Classical Heisenberg spins on the square-octagon lattice, with J₁, J₂ and J₄

The infinite square-octagon lattice consists of the integer points (x, y) with exactly one coordinate divisible by 3, with metric R² = x² + y². Each site has a classical unit vector S in three dimensions, and H = Σ J Sᵢ·Sⱼ, counting each pair once, with couplings labelled by symmetry class.

class | R² | example | pairs per site
1 | 1 | (1,0) to (2,0) | 1/2
2 | 2 | (1,0) to (0,1) | 1
4 | 5 | (2,0) to (0,1) | 2

Bound the ground-state energy per site, E₀, for (J₁, J₂, J₄) = (3, 2, 1), (8, 5, 1), (10, 2, 1) and (−2, −1, 2).

Decimal bounds are rounded outwards (lower ones down, upper ones up). The field that saturates the spins is rounded up, and gaps come from the printed bounds.

The Luttinger–Tisza method relaxes |S| = 1 on every site to ⟨|S|²⟩ = 1 on average. The energy is then a quadratic form in Fourier modes, so E₀ ≥ min λ(k), where λ is the lowest eigenvalue of Λ = ½ Σ J e^(ik·r), summed over the separations r from one sublattice to another. Here k·r = ux + vy, and the sublattices are those of (0,1), (1,0), (0,2) and (2,0). The nonzero upper entries are
Λ₁₂ = (1/2)J₂ e^(i(u−v)) + (1/2)J₄(e^(i(u+2v)) + e^(i(−2u−v)))
Λ₁₃ = (1/2)J₁ e^(iv)
Λ₁₄ = Λ₂₃ = (1/2)J₂ e^(i(−u−v)) + (1/2)J₄(e^(i(2u−v)) + e^(i(−u+2v)))
Λ₂₄ = (1/2)J₁ e^(iu)
Λ₃₄ = (1/2)J₂ e^(i(−u+v)) + (1/2)J₄(e^(i(2u+v)) + e^(i(−u−2v)))

Symmetric points of the zone, with some exact eigenvalues, are:
k₁ = (0°, 0°): (J₁ − 2J₂ − 4J₄)/2, −J₁/2 (×2), (J₁ + 2J₂ + 4J₄)/2
k₂ = (60°, 0°): −J₁/2, J₁/2, and two more
k₃ = (60°, 60°): (2J₂ − J₁ − 4J₄)/2, J₁/2 (×2), (4J₄ − J₁ − 2J₂)/2

For (3, 2, 1), in terms of each class's mean C = ⟨Sᵢ·Sⱼ⟩, the energy per site is E = (3/2)C₁ + 2C₂ + 2C₄ ≥ −11/2. A squared sum of the spins a, b, c, … of a cluster is never negative, and averaging it over the cluster's symmetry images constrains these means. Brackets give the classes of its pairs. Elaborate squares can do better than simple ones, but are listed only where they match the best bound from λ.
On the triangle a (1,0), b (2,0), c (0,1) [ab in class 1; ac in 2; bc in 4], L₁ = ⟨|a + b + c|²⟩ = 3 + 2C₁ + 2C₂ + 2C₄ ≥ 0.
On the sites of L₁, ⟨|a + b + 2c|²⟩ = 6 + 2C₁ + 4C₂ + 4C₄, so L₂ = 3 + C₁ + 2C₂ + 2C₄ ≥ 0. So E + 3 = (1/2)L₁ + (1/2)L₂ ≥ 0.
In floating point, λ = −5/2, −5/2, −3/2 at the symmetric points. The least found is −5/2, at k₁ and k₂. A grid of N steps along each reciprocal period misses at most B(2π/N)²/8, where B sums bounds on Λ's second derivatives in those phases. With B = 17/9, the grids N = 8, 64, 8192 (refined only where needed, in interval arithmetic) each have the least λ = −5/2, and so prove E₀ ≥ −2.65, −2.5023, −2.5001, in 8 s.
Collinear spins at azimuth k·r + φ on the site at r (one φ for each sublattice), with k = (0°, 0°), φ = (0°, 180°, 0°, 180°), all at polar angle 90° (as whenever none is given), have C = (1, −1, −1) and E = −5/2. So −2.5001 ≤ E₀ ≤ −5/2. Relative to the size of the upper bound, the gaps were 120% (bonds), 20% (squares) and 0.0040% (Luttinger–Tisza, all from the grid and rounding). The lower bound used only ⟨|S|²⟩ = 1, so it holds for every mode. The uniform mode has eigenvalue 11/2, so at magnetization M, E ≥ −2.5001 + 8.0001M², and a field h ≥ 16.01, which adds −hM, saturates the spins.

For (8, 5, 1), E = 4C₁ + 5C₂ + 2C₄ ≥ −11.
On the sites of L₁, ⟨|2a + b + c|²⟩ = 6 + 4C₁ + 4C₂ + 2C₄, so L₃ = 3 + 2C₁ + 2C₂ + C₄ ≥ 0. So E + 7 = 2L₃ + (1 + C₂) ≥ 0.
Here λ = −4, −6.4031, −7 at the symmetric points. The least found is −7, at k₃.
Collinear spins with k = (60°, 60°), φ = (0°, 180°, 120°, −60°) have C = (−1, −1, 1) and E = −7. So E₀ = −7. The gaps were 57% (bonds) and 0 (squares).

For (10, 2, 1), E = 5C₁ + 2C₂ + 2C₄ ≥ −9. Better, E + 6 = L₁ + 3(1 + C₁) ≥ 0.
Here λ = −5, −5.3852, −5 at the symmetric points. The least found is −5.3852, at k₂. With B = 8/3, the grids N = 8, 64, 8192 each have the least λ = −5.38516, and so prove E₀ ≥ −5.60, −5.3884, −5.3852.
Coplanar spins with k = (0°, 60°), φ = (0°, 161.5°, 120°, −41.5°) have C = (−0.96025, −0.19937, 0) and E ≤ −5.1999. Coplanar spins, optimized in the 16-site cell with periods (6,0), (0,6) (directions not listed), have C = (−0.92847, −0.37142, 0) and E ≤ −5.3851. So −5.3852 ≤ E₀ ≤ −5.3851. The gaps were 67% (bonds), 11% (squares) and 0.0019% (Luttinger–Tisza, all from the grid and rounding).

For (−2, −1, 2), E = −C₁ − C₂ + 4C₄ ≥ −6.
On the 4-site cluster a (1,0), b (2,0), c (0,1), d (3,1) [ab in 1; ac, bd in 2; ad, bc in 4; cd in a further class 6′, with R² = 9], ⟨|a − b − c + d|²⟩ = 4 − 2C₁ − 4C₂ + 4C₄ − 2C₆′, so 2 − C₁ − 2C₂ + 2C₄ − C₆′ ≥ 0. On the square a (2,0), b (0,1), c (3,2), d (1,3) [ab, ac, bd, cd in 4; ad, bc in a further class 7, with R² = 10], ⟨|a + b + c + d|²⟩ = 4 + 8C₄ + 4C₇, so 1 + 2C₄ + C₇ ≥ 0. On a (1,0), b (2,0), c (0,1), d (0,2), e (3,2) [ab, cd in 1; ac in 2; ad, bc, be in 4; ae, bd in a further class 5, with R² = 8; de in 6′; ce in 7], ⟨|2a − b − 2c + 2d + e|²⟩ = 14 − 12C₁ − 8C₂ + 10C₄ + 4C₆′ − 4C₇, so 7 − 6C₁ − 4C₂ + 5C₄ + 2C₆′ − 2C₇ ≥ 0. Adding these three with weights 2, 2 and 1 cancels C₆′ and C₇ and leaves L₄ = 13 − 8C₁ − 8C₂ + 13C₄ ≥ 0. So E + 4 = (1/8)L₄ + (19/8)(1 + C₄) ≥ 0.
Here λ = −4, −1.4142, −4 at the symmetric points. The least found is −4, at k₁ and k₃.
Collinear spins with k = (0°, 0°), φ = (0°, 180°, 0°, 180°) have C = (1, −1, −1) and E = −4. So E₀ = −4. The gaps were 50% (bonds) and 0 (squares).